Bounds along a uniform stretch of FH⁸⁺

Two electrons move in the continuum around fixed nuclei: F and H are a distance R apart. In atomic units Ĥ = h₁ + h₂ + 1/r₁₂ + 9/R, with h = −∇²/2 − 9/r_F − 1/r_H, and the last term of Ĥ is the Coulomb energy among the centres. The point group is C∞v, of whose rotations about the z axis only multiples of 45° are used to sort the states. Enclose the lowest singlet and triplet at R = 0.4, 0.6 and 1.25, and the two-electron levels between those sizes.

Bounds are rounded outwards (lower ones down, upper ones up), with a²L rounded down and the tangents' coefficients up. Gaps come from the printed numbers.

Certified lower bounds on the lowest few levels of h are:

R | 1σ | 2σ | 1π | 3σ
0.4 | −43.009 | −13.041 | −11.859 | −11.415
0.6 | −42.173 | −12.555 | −11.509 | −11.158
1.25 | −41.308 | −11.198 | −10.891 | −10.749

The electrons' repulsion is positive, so filling those levels gives a lower bound, called bare. Bazley's bound restores part of the repulsion, by the Cauchy–Schwarz inequality 1/r₁₂ ≥ (Q r₁₂ Q)⁻¹ on a set Q of orbital pairs. Correlated Gaussians give the upper bound. If that lies below Bazley's bound ρ on the next level of the same symmetry (or a later one, if several are treated together), their residual, weighted by the inverse kinetic energy, gives a third lower bound (Temple and Lehmann). The lowest singlet has no node and so is totally symmetric, while for other spins the lower bounds are taken over every symmetry and Gaussians are tried in the likeliest. The leading configurations' weights are uncertified. These first tables omit the Coulomb energy among the centres, and give in brackets the gap to the upper bound as a share of the trial function's mean electron repulsion W.

R | lowest singlet found | W | bare | Bazley | ρ | best enclosure
0.4 | ¹Σ⁺ (1σ)² over 99% | 5.315 | −86.018 | −80.920 (7.1%) | −53.76 | [−80.5422865, −80.5422623] (0.00046%)
0.6 | ¹Σ⁺ (1σ)² over 99% | 5.312 | −84.346 | −79.265 (7.4%) | −52.62 | [−78.8716580, −78.8716420] (0.00030%)
1.25 | ¹Σ⁺ (1σ)² over 99% | 5.312 | −82.616 | −77.511 (7.1%) | −50.53 | [−77.1320987, −77.1320531] (0.00086%)

R | lowest triplet found | W | bare | Bazley | ρ | best enclosure
0.4 | ³Σ⁺ 1σ 2σ 98% | 1.949 | −56.050 | −54.048 (1.0%) | −52.65 | [−54.03135, −54.02757] (0.19%)
0.6 | ³Σ⁺ 1σ 2σ 98% | 1.815 | −54.728 | −52.860 (1.1%) | −51.56 | [−52.84218, −52.83992] (0.12%)
1.25 | ³Σ⁺ 1σ 2σ 90%, 1σ 3σ 8% | 1.651 | −52.506 | −50.767 (1.2%) | −50.25 | [−50.7646, −50.7476] (1.0%)

R | triplet − singlet with Bazley's bounds | with the best
0.4 | [26.4942623, 26.89243] | [26.5109123, 26.5147165]
0.6 | [26.0116420, 26.42508] | [26.0294620, 26.0317380]
1.25 | [26.3650531, 26.7634] | [26.3674531, 26.3844987]

Scaling lengths by R turns R²Ĥ into a kinetic energy plus R times a fixed potential, so for the total energy R²E is concave. At each size a, adding the centres' unrounded energy gives totals L ≤ E ≤ U. Chords of a²L bound R²E from below, and the trial function, of kinetic energy T, gives the tangent a²T + a(U − T)R from above. U is raised by 0.0001, which covers the rounding of T for R ≥ a/2.

a | singlet [L, U] | T | a²L | tangent | halfway to the next size
0.4 | [−58.0423, −58.0421] | 75.5942 | −9.2868 | 12.0951 − 53.4545R | E(0.5) ∈ [−64.6, −58.5]
0.6 | [−63.8717, −63.8715] | 75.5155 | −22.9939 | 27.1856 − 83.6322R | E(0.925) ∈ [−78, −58]
1.25 | [−69.9321, −69.9319] | 75.5307 | −109.2690 | 118.0168 − 181.8282R | —

a | triplet [L, U] | T | a²L | tangent | halfway to the next size
0.4 | [−31.5314, −31.5274] | 51.2605 | −5.0451 | 8.2017 − 33.1151R | E(0.5) ∈ [−37.4, −33.4]
0.6 | [−37.8422, −37.8398] | 49.7443 | −13.6232 | 17.9080 − 52.5504R | E(0.925) ∈ [−48, −35]
1.25 | [−43.5646, −43.5475] | 48.6094 | −68.0697 | 75.9522 − 115.1961R | —